The Neumann gap of a polyomino of 21 squares

· · A · · · · ·
· B C · · · · ·
· D E F · G H I
· · J K L M · ·
N O P Q R · · ·
· S T · · · · ·
· U · · · · · ·

With ∂ψ/∂n = 0 on the boundary of these 21 unit squares, the continuum −∇² has λ₁ = 0. Bound λ₂. Where is its eigenfunction steepest?

Bounds are rounded outwards (lower ones down, upper ones up). Widths come from the printed bounds.

Let m be the mean of ψ on a square. Over adjacent pairs, Σ(m − m′)² ≤ ∫|∇ψ|², and the variance within the squares is at most ∫|∇ψ|²/π². Adding the variances between and within them gives 1/λ₂ ≤ 1/a + 1/π², where a is the gap of the squares' graph Laplacian.

Dropping BD, FK, KQ, LR and ST leaves a tree. Join every pair of squares by its path. By Cauchy–Schwarz, 21/a is at most the largest total length of the paths through one link.

link | smaller side | sizes | each side's summed distances to it | total length
JP | NOPQRSTU | 8, 13 | 12, 34 | 8×13 + 13×12 + 8×34 = 532
JK | GHIKLM | 6, 15 | 15, 33 | 6×15 + 15×15 + 6×33 = 513
KL | GHILM | 5, 16 | 10, 48 | 5×16 + 16×10 + 5×48 = 480
EJ | ABCDEF | 6, 15 | 7, 41 | 6×15 + 15×7 + 6×41 = 441
LM | GHIM | 4, 17 | 6, 64 | 4×17 + 17×6 + 4×64 = 426
GM | GHI | 3, 18 | 3, 81 | 3×18 + 18×3 + 3×81 = 351
OP | NOSU | 4, 17 | 4, 51 | 4×17 + 17×4 + 4×51 = 340
CE | ABC | 3, 18 | 2, 58 | 3×18 + 18×2 + 3×58 = 264
GH | HI | 2, 19 | 1, 99 | 2×19 + 19×1 + 2×99 = 255
OS | SU | 2, 19 | 1, 69 | 2×19 + 19×1 + 2×69 = 195
PQ | QR | 2, 19 | 1, 56 | 2×19 + 19×1 + 2×56 = 169
HI | I | 1, 20 | 0, 118 | 20 + 118 = 138
SU | U | 1, 20 | 0, 88 | 20 + 88 = 108
AC | A | 1, 20 | 0, 77 | 20 + 77 = 97
BC | B | 1, 20 | 0, 77 | 20 + 77 = 97
QR | R | 1, 20 | 0, 75 | 20 + 75 = 95
NO | N | 1, 20 | 0, 71 | 20 + 71 = 91
DE | D | 1, 20 | 0, 62 | 20 + 62 = 82
EF | F | 1, 20 | 0, 62 | 20 + 62 = 82
PT | T | 1, 20 | 0, 58 | 20 + 58 = 78

So a ≥ 3/76 and λ₂ ≥ 0.0393. The full Laplacian has the diagonal (1, 2, 3, 2, 4, 2, 2, 2, 1, 3, 4, 3, 2, 1, 3, 4, 3, 2, 3, 2, 1). With 0.0978 taken off it, the pivots are 0.902, 1.90, 1.27, 1.16, 1.39, 1.18, 1.90, 1.38, 0.176, 1.74, 1.56, 2.26, −0.096, 0.902, 1.79, 2.78, 2.56, 3.12, 2.20, 0.729, 0.0028. Only M's is negative, so a > 0.0978 and λ₂ ≥ 0.0968. From above, try a bilinear ψ with these corner values:

 ·  · −7 −7  ·  ·  ·  ·  ·
 · −7 −7 −7  ·  ·  ·  ·  ·
 · −6 −6 −4 −3 16 18 22 24
 · −6 −5 −3  0 11 16 22 24
−8 −8 −5 −3  2  7 12  ·  ·
−8 −8 −6 −4  1  3  ·  ·  ·
 · −8 −7 −6  ·  ·  ·  ·  ·
 · −8 −8  ·  ·  ·  ·  ·  ·

Summed from A to U, ∫|∇ψ|² = (0 + 6 + 34 + 4 + 30 + 52 + 156 + 160 + 24 + 24 + 106 + 426 + 246 + 0 + 40 + 30 + 156 + 120 + 16 + 28 + 4)/6 = 277, ∫ψ² = (1764 + 1524 + 1312 + 1192 + 744 + 250 + 8448 + 13768 + 19056 + 588 + 88 + 1104 + 4884 + 2304 + 1660 + 744 + 114 + 438 + 1900 + 1204 + 2164)/36 = 3625/2 and ∫ψ = −3/4. Without its mean, ψ gives λ₂ ≤ 0.153. On triangles of diameter h, Crouzeix–Raviart elements with Liu's correction, and conforming linear ones, give these lower and upper bounds:

h | edges | lower | upper | width/upper | time
1 | 143 | 0.113 | 0.153 | 26% | 7 ms
1/2 | 538 | 0.123 | 0.139 | 12% | 20 ms
1/4 | 2084 | 0.1271 | 0.1332 | 4.6% | 30 ms
1/8 | 8200 | 0.1288 | 0.1313 | 1.9% | 0.2 s (also bounding λ₃ to λ₆)

As the last mesh also gives λ₃ ≥ 0.191, the level is simple. An accurate trial state spends these percentages of its kinetic energy in each square, uncertified:

 ·  · <1  ·  ·  ·  ·  ·
 · <1  1  ·  ·  ·  ·  ·
 · <1  2  3  · 12  9  1
 ·  ·  2  8 24 18  ·  ·
<1  1  4  7  6  ·  ·  ·
 ·  1  1  ·  ·  ·  ·  ·
 · <1  ·  ·  ·  ·  ·  ·

G, L and M take 54% of it, on 14% of the area.